Is there a gap in a chain that penalizes one entangled pair state?

Each site of an infinite chain has the states |0⟩, |1⟩, |2⟩, and H = Σhᵢ, where hᵢ acts on 2 consecutive sites as P₁ + P₂, with orthogonal projectors on
P₁: 2|00⟩ − |12⟩ − 2|21⟩
P₂: the span of |02⟩, |22⟩
Bound Δ, the infimum of the positive spectrum over all finite defects and domain walls between zero-energy states.

All bounds are rounded outwards (lower ones down, upper ones up). The percentage after “at least” comes from the printed bounds, and is rounded down.

The moves conserve the count N(1) − N(2). Up to period 3, the repeating patterns on which no term acts are 1, 01 and 011.

Upper bounds. H maps a finite defect in such patterns only to other shapes and positions of it, and any positive level among these is at least Δ (z is the Bloch phase per step, tried at ±1). A search of hundreds of defects for low levels gave these examples:
- …111 2 111… and …111 00 111… form a closed class, which travels in steps of 1. On it 9H = [[5+2z+2z⁻¹,−2−4z⁻¹], [−2−4z,4]]. At z = −1 there is 1 zero mode, and the next level is 5/9.
- …0101 2 1010…, …1010 0 0101…, …1010 21 1010… and …0101 12 0101… form a closed class, which travels in steps of 2. On it 9H = [[5,−2−4z⁻¹,2,2], [−2−4z,8,−4,−2z], [2,−4,13,0], [2,−2z⁻¹,0,1]]. At z = 1 there is 1 zero mode, and the next level is (3 − 2√2)/3 ≤ 0.05720.
- …0101 20 0101… reaches more than 1000 shapes. Keeping 3, 10, 40, 200, 1000 of them, always adding the narrowest neighbour (widths up to 3, 4, 7, 27, 127), and minimizing ⟨H²⟩/⟨H⟩, which ignores zero modes, gives Δ ≤ 1.01, 0.421, 0.0179, 0.00508, 0.00508, the last at z = 1.

On 3 sites, h₁+h₂ splits the strings on which it acts into connected classes:
000 012 021 120 210: [[8,−2,−4,−2,−4], [−2,1,2,0,0], [−4,2,13,0,0], [−2,0,0,1,2], [−4,0,0,2,4]]/9, characteristic polynomial x²(x − 1)(81x² − 162x + 29), eigenvalues 0 (×2), (9 − 2√13)/9, 1, (9 + 2√13)/9
001 100 112 121 211: [[4,0,0,−2,−4], [0,4,−2,−4,0], [0,−2,1,2,0], [−2,−4,2,5,2], [−4,0,0,2,4]]/9, eigenvalues 0 (×3), 7/9, 11/9
002 122 200 212 221: [[13,−2,0,−4,0], [−2,10,0,2,0], [0,0,4,−2,−4], [−4,2,−2,5,2], [0,0,−4,2,13]]/9, characteristic polynomial (x − 1)(81x⁴ − 324x³ + 401x² − 154x + 16), eigenvalues 0.167, 0.403, 1, 1.60, …
020 (and 3 more with this spectrum): 1
022 (and 1 more with this spectrum): 2

Lower bounds. Let εₘ be the least nonzero level of m consecutive terms with open ends. Terms more than 1 apart commute, so their products are ≥ 0, and ‖h‖ ≤ 1. Squaring the block and adding its translates, as Knabe did, then gives Δ ≥ (mεₘ − 1)/(m − 1), which no length below makes positive. A semidefinite program also looks for a γ for which H² − γH splits into positive m-term pieces and positive distant products, so Δ ≥ γ.
m | largest matrix | εₘ ≥ | in the class of | unknowns in the program | γ | seconds
2 | 5 | 0.1674 | 002 | 3 | fails (≈ −0.64) | 0.02
3 | 15 | 0.0305 | 0020 | 30 | fails (≈ −0.13) | 0.05
4 | 29 | 0.0175 | 00201 | 229 | fails (≈ −0.071) | 0.2
5 | 87 | 0.00953 | 002010 | 1635 | fails (≈ −0.017) | 3
6 | 181 | 0.00805 | 0000010 | – | not run | 0.2

So Δ ≤ 0.00508, and none of these lower bounds is positive. The level ε₆ exceeds Δ by at least 58%.